Four estimates tested against bounds for two bosons and an impurity on a pentagon

The bonds ⟨ij⟩ are 1–2, 1–5, 2–3, 3–4, 4–5. Two bosons hop with amplitude −t and an impurity with −t′. Two bosons on one site have energy U, and each boson on the impurity's site adds V. On which side of the lowest eigenvalue E₀ do the usual estimates from three moments of a state φ fall?
  (a) t = 1; t′ = 3; U = −8; V = −2; φ is built from a configuration of lowest energy
  (b) t = 1; t′ = 4; U = −2; V = −1; φ is spread over all configurations

Bounds are rounded outwards (lower ones down, upper ones up), while estimates and Ritz values are rounded to the nearest. Percentages come from the rounded numbers as printed.

(a) Let ψ depend on the particles' sites, in the order named. No off-diagonal element is positive, so by Perron–Frobenius some ground state is nonnegative and has every symmetry. Up to the site permutations (1 2 3 4 5) and (1 2)(3 5), and exchanging the bosons, the amplitudes (with their weights) are ψ₁ on [1,1,1] (5), ψ₂ on [1,1,2] (10), ψ₃ on [1,1,3] (10), ψ₄ on [1,2,1] (20), ψ₅ on [1,2,3] (20), ψ₆ on [1,2,4] (10), ψ₇ on [1,3,1] (20), ψ₈ on [1,3,2] (10), ψ₉ on [1,3,4] (20). The weight w counts the configurations that share an amplitude. H is symmetric for the squared norm Σ wψ², and ⟨H⟩ = Σ wψ(Hψ)/Σ wψ². On the amplitudes, H acts as
  (Hψ)₁ = −12ψ₁ − 6ψ₂ − 4ψ₄
  (Hψ)₂ = −3ψ₁ − 8ψ₂ − 3ψ₃ − 2ψ₄ − 2ψ₅
  (Hψ)₃ = −3ψ₂ − 11ψ₃ − 2ψ₅ − 2ψ₆
  (Hψ)₄ = −ψ₁ − ψ₂ − 5ψ₄ − 3ψ₅ − ψ₇ − ψ₈
  (Hψ)₅ = −ψ₂ − ψ₃ − 3ψ₄ − 3ψ₆ − ψ₇ − ψ₉
  (Hψ)₆ = −2ψ₃ − 6ψ₅ − 2ψ₉
  (Hψ)₇ = −ψ₄ − ψ₅ − 3ψ₇ − 3ψ₈ − 4ψ₉
  (Hψ)₈ = −2ψ₄ − 6ψ₇ − 2ψ₉
  (Hψ)₉ = −ψ₅ − ψ₆ − 4ψ₇ − ψ₈ − 3ψ₉

φ = (1, 0, 0, 0, 0, 0, 0, 0, 0) has Hφ = (−12, −3, 0, −1, 0, 0, 0, 0, 0) and H²φ = (166, 62, 9, 20, 6, 0, 1, 2, 0). Its means of H, H² and H³ are −60/5, 830/5, −12220/5, so its energy is η = −12, with variance σ² = 22 and third central moment κ = 76. In the span of φ and Hφ, the Ritz values are η + y ± √(y² + σ²) with y = κ/(2σ²), here −113/11 ± √(361/121 + 22) ≈ −15.271, −5.274, and φ's squared overlap with the lower state is p = [1 + y/√(y² + σ²)]/2 ≈ 0.673.

For any positive ψ, the lowest level is a weighted average of the entry-by-entry ratios Hψ/ψ, as the overlap of ψ with that nonnegative ground state shows. So the least ratio is a lower bound (Barta), while ⟨H⟩ is an upper bound. ψ = (54, 32, 23, 10, 7, 6, 3, 3, 3) gives Hψ = (−880, −521, −375, −163, −109, −94, −47, −44, −37), with ratios of about −16.30, −16.28, −16.30, −16.3, −15.57, −15.67, −15.67, −14.67, −12.33. The least gives E₀ ≥ −375/23 ≥ −16.3044, and ⟨H⟩ = (−237600 − 166720 − 86250 − 32600 − 15260 − 5640 − 2820 − 1320 − 2220)/(14580 + 10240 + 5290 + 2000 + 980 + 360 + 180 + 90 + 180) ≤ −16.2368.

Hence −16.3044 ≤ E₀ ≤ −16.2368, a gap of 1.6% of the trial energy's depth below the best unsymmetrized configuration (at −12). Numerically (uncertified) E₀ ≈ −16.2496, so the lower bound has 81% of the slack.

Set against that enclosure, the estimates from φ (with the Ritz values and p unrounded) are
  Weinstein, η − σ: −16.690, below E₀
  Temple, η − σ²/(β − η) with the upper Ritz value for β: −15.271, above E₀
  Davidson, which multiplies the lower Ritz value's gain on η by 2 − p: −16.341, below E₀
  connected moments, η − σ⁴/κ: −18.368, below E₀
Temple's formula has returned the lower Ritz value, an upper bound: it needs a β that is at most the second level.

(b) Now
  (Hψ)₁ = −4ψ₁ − 8ψ₂ − 4ψ₄
  (Hψ)₂ = −4ψ₁ − 2ψ₂ − 4ψ₃ − 2ψ₄ − 2ψ₅
  (Hψ)₃ = −4ψ₂ − 6ψ₃ − 2ψ₅ − 2ψ₆
  (Hψ)₄ = −ψ₁ − ψ₂ − 5ψ₄ − 4ψ₅ − ψ₇ − ψ₈
  (Hψ)₅ = −ψ₂ − ψ₃ − 4ψ₄ − 4ψ₆ − ψ₇ − ψ₉
  (Hψ)₆ = −2ψ₃ − 8ψ₅ − 2ψ₉
  (Hψ)₇ = −ψ₄ − ψ₅ − 2ψ₇ − 4ψ₈ − 5ψ₉
  (Hψ)₈ = −2ψ₄ − 8ψ₇ − 2ψ₉
  (Hψ)₉ = −ψ₅ − ψ₆ − 5ψ₇ − ψ₈ − 4ψ₉

φ = (1, 1, 1, 1, 1, 1, 1, 1, 1) has Hφ = (−16, −14, −14, −13, −12, −12, −13, −12, −12) and H²φ = (228, 198, 188, 168, 153, 148, 159, 154, 149). Its means of H, H² and H³ are −1600/125, 20600/125, −266020/125, so η = −64/5, with σ² = 24/25 and κ = 732/125. The Ritz values are −39/4 ± √(3721/400 + 24/25) ≈ −12.954, −6.546, and p ≈ 0.976.

ψ = (57, 48, 44, 34, 30, 29, 25, 24, 23) gives Hψ = (−748, −628, −574, −444, −392, −374, −325, −314, −300), with ratios of about −13.12, −13.08, −13.05, −13.06, −13.07, −12.90, −13, −13.08, −13.04. The least gives E₀ ≥ −748/57 ≥ −13.1229, and ⟨H⟩ = (−213180 − 301440 − 252560 − 301920 − 235200 − 108460 − 162500 − 75360 − 138000)/(16245 + 23040 + 19360 + 23120 + 18000 + 8410 + 12500 + 5760 + 10580) ≤ −13.0541.

Hence −13.1229 ≤ E₀ ≤ −13.0541, a gap of 0.76% of the trial energy's depth below the best unsymmetrized configuration (at −4). Numerically E₀ ≈ −13.0546, so the lower bound has over 99% of the slack.

Set against that enclosure, the estimates from φ (with the Ritz values and p unrounded) are
  Weinstein: −13.780, below E₀
  Temple: −12.954, above E₀
  Davidson: −12.957, above E₀
  connected moments: −12.957, above E₀